Delsarte–Yudin and Cohn–Woo three-point bounds for 22 axes on ℝP⁷ with the long-range repulsion −√r

N = 22 undirected axes in ℝ⁸ act as classical particles. Two at an angle θ have the distance r = sin θ. The energy E sums −√r over all 231 pairs, and E₀ is its minimum.

Bounds are rounded outwards (lower ones down, upper ones up). The percentages that pairs and triples leave or close come from the printed bounds.

With t = cos²θ, a pair has f(t) = −(1 − t)^(1/4). The zonal polynomials of ℝP⁷ are P₁ = (8t − 1)/7, P₂ = (40t² − 20t + 1)/21, P₃ = (896t³ − 840t² + 180t − 5)/231, P₄ = (3840t⁴ − 5376t³ + 2240t² − 280t + 5)/429, … By the addition theorem, each structure factor S_k = 1 + (1/11) Σ_pairs P_k(t) is a sum of squares. For h = Σ c_k P_k,
E = 242 c₀ − 11 h(1) + Σ_pairs (f − h) + 11 Σ_(k≥1) c_k S_k,
so E₀ ≥ 242 c₀ − 11 h(1) if h ≤ f and c₁, c₂, … ≥ 0.

Where should h touch f? The uniform moments are ⟨t^j⟩ = 1/8, 3/80, … If S₁ to S_m vanished, a particle's 21 partners would have Σ t^j = 22⟨t^j⟩ − 1 = 7/4, −7/40, … up to j = m. Rule m, the Gauss or Radau quadrature for these sums, puts w partners at each root t of a polynomial. As f's derivatives are nonnegative, its Hermite interpolant there is an h ≤ f. Each has c_k ≥ 0, and proves E₀ ≥ 11 Σ w f. The last column is the rule's own 1 + Σ w P_(m+1)(t), which no real configuration can make negative. All entries are calculated from the unrounded t and w.
m | polynomial | t (w) | f(t) | lower bound | S_(m+1)
1 | 12t − 1 | 1/12 (21) | −0.9785 | −226.0294 | 0.61
At m = 2, the rule has a root outside (0, 1). Rule 1 has S₃ = 1.4, S₄ = 0.72, S₅ = 1.1, S₆ = 0.96, S₇ = 0.98, and nothing negative up to k = 12, so by duality those degrees add nothing.

The tangent at t = 0.08 is, to 6 decimals,
h = −0.97937 + 0.266133(t − 0.08)
= −1.000661 + 0.266133t
= −0.967394 + 0.232867 P₁.
Here f − h = (t − 0.08)² f⁽²⁾(ξ)/2 ≥ 0, h(1) = −0.73453 and E₀ ≥ −226.030.

Rule 1 needs equiangular axes with Σ_z (x·z)(z·y) = (11/4) x·y. Among the 20 triangles on a pair, positive minus negative products of cosines would number (3/4)/√t = 2.5981, so 11.299 would be positive, which isn't an integer. About one particle, each of its partners would see others at azimuthal cosines 0.224 (×11.299), −0.406 (×8.701), so (from the unrounded values) their structure factors on S⁶ would start 0, 0, 0.82, 0.55, 1.46, 1.44.

For three distinct particles x, y, z let u = x·y, v = x·z, p = y·z − uv and q = (1 − u²)(1 − v²). The zonal polynomials of the azimuths about x become Q₀ = 1, Q₁ = p, Q₂ = (7p² − q)/6, Q₃ = (3p³ − pq)/2, Q₄ = (33p⁴ − 18p²q + q²)/16, Q₅ = (143p⁵ − 110p³q + 15pq²)/48, … Averaged over triples, for i, j of the parity of k, M_k[i, j] = 20⟨u^i v^j Q_k⟩ + ⟨u^(i+j) (1 − u²)^k⟩ is positive semidefinite, by the same addition theorem, and the Gram determinant requires q ≥ p². A semidefinite program adds this up to total degree D, and interval arithmetic verifies its bound (D = 20 lost precision and is left out).
D | moments | nearest shells t (w) with w > 0.06, uncertified | lower bound | seconds
8 | 14 | 0.08 (21) | no gain | 0.1
12 | 33 | 0.08 (21) | no gain | 0.7
16 | 63 | 0.08 (21) | no gain | 2.0

The best of 1000 numerical descents has, numerically, 2 kinds of site (12 + 10). Its pairs lie at t = 0.057 (×30), 0.064 (×120), 1/9 (×45), 0.127 (×6), 0.135 (×30), where f = −0.9854, −0.9835, −0.9710, −0.9667, −0.9644 (at the unrounded t). Its verified energy gives −226.0294 ≤ E₀ ≤ −226.0073. Random positions average −222.641, so the correlation energy (the amount that the upper bound saves) is 3.366. Pairs alone leave 0.66% of the correlation energy. Triples close 0% of that at D = 8, 0% at D = 12 and 0% at D = 16, leaving 0.66%.